A spin glass with unequal bonds on the square-kagome lattice, repeating every 24 sites

The infinite square-kagome lattice has sites (−1,−1), (1,−1), (−1,1), (1,1) of type A and (3,0), (0,3) of type B, repeated with periods (6,0) and (0,6), with metric R² = x² + y². Spins σ = ±1 have H = −Σ J σσ′, with bonds on the pairs at R² = 4 and those at 5. The couplings have periods (12,0) and (0,12). A cell's sites are a (−1,−1), b (1,−1), c (5,−1), d (7,−1), e (3,0), f (9,0), g (−1,1), h (1,1), i (5,1), j (7,1), k (0,3), l (6,3), m (−1,5), n (1,5), o (5,5), p (7,5), q (3,6), r (9,6), s (−1,7), t (1,7), u (5,7), v (7,7), w (0,9), x (6,9). Two letters name a bond, which may cross into the next cell. Unless listed, J = 1.

Sample 1: J = −1 on ag, aw, bh, ce, fj, ij, lo, op, qu, rs; J = −2 on ci, fg, qt, tw; J = 2 on dj, dx, gh, hk, nq, sw; J = −3 on eh, km, nt; J = 3 on bw, cd, cx, il, mn, oq, ou, st, ux.
Sample 2: J = −1 on ci, il, lp, mn, oq, rv; J = −2 on tw; J = 2 on ag, aw, bw, cd, df, dx, eh, fj, gh, gk, ij, nq, pr, rs; J = −3 on cx, ei, fg, lo, mr, ms, qu, uv; J = 3 on af, dj, op, pv, qt.
Sample 3: J = −1 on ag, pv, rv; J = −2 on oq; J = 2 on bw, ci, fj, kn, pr, ux; J = −3 on ce; J = 3 on bh, df, eh, il, km, lp, nt, ou.
Sample 4: J = −1 on aw, eh, mn, ms, op; J = 2 on fj, gk, jl, lp, nq, pr, rv, uv; J = −3 on oq; J = 3 on be, bh, bw, ce, df, il, nt, ou, qt, sw, ux.

Bound each sample's ground-state energy per cell, E₀, over all configurations of the infinite lattice.

Per cell, E = −S + 2W, where S is the sum of the strengths |J|, and W is that sum over the broken (positive) terms. A loop with a negative product of J is frustrated: it must break a bond. If such loops are weighted so that those through each term add to at most its strength, their total weight is at most W. Those tried here repeat no letter, and loops must close in the infinite lattice.

Sample 1 has S = 82. Its shortest candidates have 3 terms (abw, dfj, ijl, kmn, mrs, oqu, stw), and the best weights give W ≥ 8. Breaking ab, df, ij, kn, mr, qu, sw in every cell would pay for these, but gives mnts no break. Allowing up to 4, 5, 6 terms (9, 16, 29 candidates) gives 9, 19/2, 10.
The certificate puts weight 2 on stw; 1 on abw, dfj, ijl, kmn, mrs, oqu, louvp, oprvxu. So E₀ ≥ −82 + 2·10 = −62.
Setting σ = +1 only on c, d, g, h, j, k, s, t, w, and reversing all spins with each step of (0,12), breaks aw, df, jl, kn, lo, ms, op, qu, tw, so W = 10 and E₀ = −62. The shortest loops proved 80% of W.

Sample 2 has S = 89. Its shortest candidates have 3 terms (afg, cdx, ijl, kmn, prv, stw, uvx), and the best weights give W ≥ 9. Breaking ag, cd, il, km, rv, st, ux in every cell would pay for these, but gives opvu no break. Allowing up to 4, 5 terms (9, 16 candidates) gives 10, 12.
The certificate puts weight 2 on afg, cdx; 1 on ijl, kmn, prv, stw, uvx, opvu, abhgf, opvuq. So E₀ ≥ −89 + 2·12 = −65.
Setting σ = −1 only on a, b, c, e, g, h, k, l, m, u, w breaks af, cd, jl, kn, oq, ou, rv, sw, ux, so W = 12 and E₀ = −65. The shortest loops proved 75% of W.

Sample 3 has S = 73. Its shortest candidates have 3 terms (afg, cei, oqu), and the best weights give W ≥ 3. Breaking af, ei, qu in every cell would pay for these, but gives abhg no break. Allowing up to 4, 5, 6 terms (5, 12, 21 candidates) gives 4, 9/2, 5.
The certificate puts weight 1 on afg, cei, oqu, opvxu, louvrp. So E₀ ≥ −73 + 2·5 = −63.
Setting σ = −1 only on a, b, e, g, h, k, m, n, q, s, t, w, and reversing all spins with each step of (12,0), breaks ag, ei, pv, qu, rv, so W = 5 and E₀ = −63. The shortest loops proved 60% of W.

Sample 4 has S = 80. Its shortest candidates have 3 terms (abw, beh, kmn, lop, mrs, oqu), and the best weights give W ≥ 6. Breaking ab, eh, km, lo, mr, qu in every cell would pay for these, but gives opvu no break. Allowing up to 4, 5, 6, 7, 8, 9, 10 terms (7, 13, 23, 29, 31, 47, 113 candidates) gives 6, 6, 6, 6, 6, 7, 8.
The certificate puts weight 1 on abw, beh, kmn, lop, mrs, oqu, becdxuoqtw, becxuoqtsw. So E₀ ≥ −80 + 2·8 = −64.
Setting σ = +1 on the whole cell breaks aw, eh, mn, ms, op, oq, so W = 8 and E₀ = −64. The shortest loops proved 75% of W.

All this took 0.4 s, with the cell's loops already listed.